Nucleation of superconductivity in a film in a reversing magnetic field

The linearized Ginzburg–Landau operator H = −∂²/∂x² + (−i∂/∂y − A(x))² + V(x) acts in the continuum strip, with ψ = 0 at x = 0 and ∂ψ/∂x = 0 at x = 4. The field B = A′ is 2 for 0 < x < 2, −1 for 2 < x < 3 and 0 for 3 < x < 4, and A(0) = 0. V is −0.5 for 0 < x < 2 and 0.5 for 3 < x < 4, and otherwise 0. Enclose E, the bottom of the spectrum.

Bounds are rounded outwards (lower ones down, upper ones up), and the least values of G and the parabolas' minima are rounded down. Gaps come from the printed numbers.

Here A = 2x, −x + 6 and 3 in turn. For ψ = e^(iky)f(x), the potential for f is (A − k)² + V, with lowest level E(k).

From above, take f = 8x − x² on 0 < x < 4.
x | ∫f² | ∫f′² | ∫Af² | ∫A²f²
0 to 2 | 1696/15 | 224/3 | 4928/15 | 108032/105
2 to 3 | 2813/15 | 28/3 | 19487/30 | 237847/105
3 to 4 | 3683/15 | 4/3 | 3683/5 | 11049/5
The best k is ⟨A⟩ ≈ 3.13971, with energy 0.1563 + 10.0779 − 9.8578 + 0.1213 (the last from V), so E ≤ 0.498.

At k = 3.2, for any continuous F, expanding ∫(f′ + Ff)² ≥ 0 bounds E(k) by the least of G = F′ − F² + (A − 3.2)² + V.
x | F | G | least
0 to 0.25 | −2 − 1.16x | 4.58 − 17.44x + 2.6544x² | 0.385
0.25 to 0.5 | −2.44 + 0.6x | 4.3864 − 9.872x + 3.64x² | 0.360
0.5 to 0.75 | −2.78 + 1.28x | 3.2916 − 5.6832x + 2.3616x² | 0.357
0.75 to 1 | −2.96 + 1.52x | 2.4984 − 3.8016x + 1.6896x² | 0.386
1 to 1.25 | −2.96 + 1.52x | 2.4984 − 3.8016x + 1.6896x² | 0.360
1.25 to 1.5 | −2.96 + 1.52x | 2.4984 − 3.8016x + 1.6896x² | 0.386
1.5 to 1.75 | −2.6 + 1.28x | 4.26 − 6.144x + 2.3616x² | 0.357
1.75 to 2 | −1.97 + 0.92x | 6.7791 − 9.1752x + 3.1536x² | 0.380
2 to 2.25 | −0.29 + 0.08x | 7.8359 − 5.5536x + 0.9936x² | 0.370
2.25 to 2.5 | −0.74 + 0.28x | 7.5724 − 5.1856x + 0.9216x² | 0.368
2.5 to 2.75 | −0.94 + 0.36x | 7.3164 − 4.9232x + 0.8704x² | 0.360
2.75 to 3 | −0.94 + 0.36x | 7.3164 − 4.9232x + 0.8704x² | 0.354
3 to 3.25 | 0.62 − 0.16x | −0.0044 + 0.1984x − 0.0256x² | 0.360
3.25 to 3.5 | 0.62 − 0.16x | −0.0044 + 0.1984x − 0.0256x² | 0.370
3.5 to 3.75 | 0.62 − 0.16x | −0.0044 + 0.1984x − 0.0256x² | 0.376
3.75 to 4 | 0.62 − 0.16x | −0.0044 + 0.1984x − 0.0256x² | 0.379
The boundary term has the right sign, as F(4) = −0.02 ≤ 0, so E(3.2) ≥ 0.354, against an uncertified estimate of 0.454.

A ranges from 0 to 4, and beyond those k the potential only rises. In between, E(k) − k² is a minimum of functions linear in k, so it's concave and lies above its chords. Fine step potentials bound E(k) at each node:
k | E(k) ≥ | parabola below E back to the last node (rounded) | its minimum
0 | 5.495 | – | –
2.3 | 1.131 | k² − 4.1974k + 5.4950 | 1.090 at 2.10
3 | 0.491 | k² − 6.2143k + 10.1339 | 0.491 at 3
3.2 | 0.454 | k² − 6.3850k + 10.6460 | 0.453 at 3.19
4 | 0.994 | k² − 6.5250k + 11.0940 | 0.450 at 3.26
The weakest stretch, 3.2 to 4, gives E ≥ 0.450.

Finite elements at k = 3.208 give E ≤ 0.454138. Adding nodes where the bound is weakest, with each E(k) bounded to five places:
nodes | weakest k | lower | gap/max abs(B) | seconds
2 | 2.56 | −1.1 | 0.78 | 0.1
4 | 3.25 | 0.429 | 0.013 | 0.1
7 | 3.21 | 0.454044 | 4.7e-5 | 0.2
With 7 nodes, the parabolas stay above the unrounded upper bound outside [3, 3.24], so any minimizing k lies there.

At k = 3.208, ⟨x⟩ ≈ 2.68, ⟨(A − k)²⟩ ≈ 0.182 and E″ ≈ 1.7, and the regions hold 0.2258, 0.3885 and 0.3857 of the state (uncertified).